Bounds on the strength of the ¹A′ → ¹A″ line of trans-HNAsH

HNAsH is a chain H–N–As–H′ with dihedral angle τ (0° is cis), with z pointing from N to As and H in the yz plane on the +y side. It has N–H = 1.03 Å, N–As = 1.72 Å, As–H′ = 1.55 Å, ∠HNAs = 107°, ∠H′AsN = 97° and τ = 180°. Ĥ is the Coulomb Hamiltonian of 8 electrons (34 more are frozen) in 8 orbitals: 14a′² 15a′² 5a″² 16a′² of Hartree–Fock (RHF) in cc-pVDZ, and the 4 virtual combinations closest to the STO-3G space. Its rounded integrals define a finite-basis problem, not the continuum one. Energies are in mEh, with totals counted from E(RHF) = −2289.719 Eh. The Fock levels are 14a′ −554 (55% on N), 15a′ −504 (41% on N), 5a″ −388 (57% on N), 16a′ −373 (50% on As), 6a″ 113 (57% on As), 17a′ 337 (59% on As), 18a′ 440 (52% on As) and 19a′ 605 (52% on H). Percentages are uncertified weights of orbitals on atoms and, below, of vectors in excitations i → a of the RHF determinant (only the largest are listed). The active orbitals are then relaxed to minimize the mean energy of the two states below (CASSCF), and keep their names.

ψ₀ is the lowest of 924 ¹A′ states and ψ₁ the lowest of 840 ¹A″ states (in Cs), ω above it. Bound T = |⟨ψ₁|Σx|ψ₀⟩|, with the sum over electrons, in bohr, and this component's oscillator strength f = ⅔ωT² (ω in Eh), given sharp floors under the next level of each symmetry. The trial pairs φ₀, φ₁ start from the determinant with RHF's occupations and its best combination of single excitations (rank 0/1), and are improved by configuration interaction up to the given excitation ranks. Bounds are rounded outwards. Widths are taken from the printed bounds; other table entries, intermediate steps and diagnostics use unrounded values.

As an exception, the bounds on f come from the printed ones on T and ω. The sines s₀ and s₁ and the margin e are rounded up, and the percentage after “at least” down.

ψ₁ is 82% 16a′ → 6a″ and 5.2% 15a′ → 6a″. The second levels, rounded down and proved by untimed Cholesky factorizations, are β = 163 for ¹A′ (75% 5a″ → 6a″) and 121 for ¹A″ (45% 15a′ → 6a″). Filling the highest eigenvalues of x in these orbitals, 0.87, 0.28, 0 and 0, with 8 electrons gives ‖Σx‖ ≤ 2.3.

A trial state with mean energy E and spread σ is within an angle tan θ ≤ σ/(β − E) of its target; call the resulting sines s₀ and s₁. Let t = |⟨φ₁|Σx|φ₀⟩|, and let Δ_j = √(‖Σx φ_j‖² − t²) be the size of whatever else the operator makes of φ_j. Splitting each ψ along and across its φ, Cauchy–Schwarz puts T within e = s₁Δ₀ + s₀Δ₁ + s₀s₁‖Σx‖ of t cos θ₀ cos θ₁.

At rank 5/6, tan θ₀ ≤ 21.82/(163 + 99.21) and tan θ₁ ≤ 2.462/(121 − 29.47), so s₀ = 0.0830 and s₁ = 0.0269. There t = 0.1875, Δ₀ = 0.923 (52% 14a′ → 6a″ and 15% 5a″ → 18a′) and Δ₁ = 0.894 (22% 16a′² → 6a″² and 16% 16a′ → 18a′). So e = 0.0269×0.923 + 0.0830×0.894 + 0.0830×0.0269×2.3 ≈ 0.105, and T lies between 0.9962×0.1875 − e and 0.1875 + e, in [0.08, 0.30]. Temple's corrections σ²/(β − E) are 1.82 and 0.0662, which put ω in [128.6, 130.5] about E₁ − E₀ = 128.68.
trial pair | dimensions | ms | t | Δ₀ | Δ₁ | s₀ | s₁ | T | ω | f
rank 0/1 | 1/6 | 0.4 | 0.2616 | 0.956 | 0.988 | 0.921 | 1.00 | [0, 4.3] | [−23461, 984] | ≤ 13
rank 2/3 | 87/270 | 6 | 0.1938 | 0.928 | 0.900 | 0.462 | 0.759 | [0, 2.2] | [8, 195] | [0, 0.63]
rank 3/4 | 299/570 | 35 | 0.1904 | 0.926 | 0.894 | 0.442 | 0.373 | [0, 1.4] | [107, 185] | [0, 0.25]
rank 4/5 | 625/774 | 110 | 0.1874 | 0.923 | 0.894 | 0.0988 | 0.144 | [0, 0.45] | [126.7, 131.3] | [0, 0.018]
rank 5/6 | 837/834 | 160 | 0.1875 | 0.923 | 0.894 | 0.0830 | 0.0269 | [0.08, 0.30] | [128.6, 130.5] | [0.0005, 0.0079]
rank 6/7 | 913/840 | 180 | 0.1874 | 0.923 | 0.894 | 0.00892 | <10⁻⁷ | [0.179, 0.196] | [128.819, 128.841] | [0.00275, 0.00330]

At rank 5/6, 71% of e comes from the lower state's angle alone; the upper state is 92 below its β, and the lower one 262. At rank 6/7, where one trial state is all but exact, T's interval, of first order in the errors, is 9.1% of its middle wide, while ω's, of second order, is 0.017%. This space has no diffuse or outer correlating orbitals, so the real line can lie far from the model's. The starting pair gives f = 0.00510, at least 54% too high.

Varying N–As, with new orbitals, rank 6/7 gives (omitting any geometry where the exact T or ω is too small, or ψ₁ is far from the starting φ₁):
N–As | upper state | s₀ | s₁ | T | ω
1.72 Å | 82% 16a′ → 6a″ | 0.00892 | <10⁻⁷ | [0.179, 0.196] | [128.819, 128.841]
2.00 Å | 76% 16a′ → 6a″ | 0.0185 | <10⁻⁷ | [0.094, 0.123] | [115.166, 115.240]
2.30 Å | 53% 16a′ → 6a″ and 12% 15a′ → 6a″ | 0.0421 | <10⁻⁷ | [0.053, 0.114] | [109.83, 110.15]
2.80 Å | 36% 15a′ → 6a″ and 13% 16a′ → 6a″ | 0.0368 | <10⁻⁷ | [0.057, 0.110] | [114.31, 114.48]

The energy ω is lower at 2.30 Å than at any other value shown.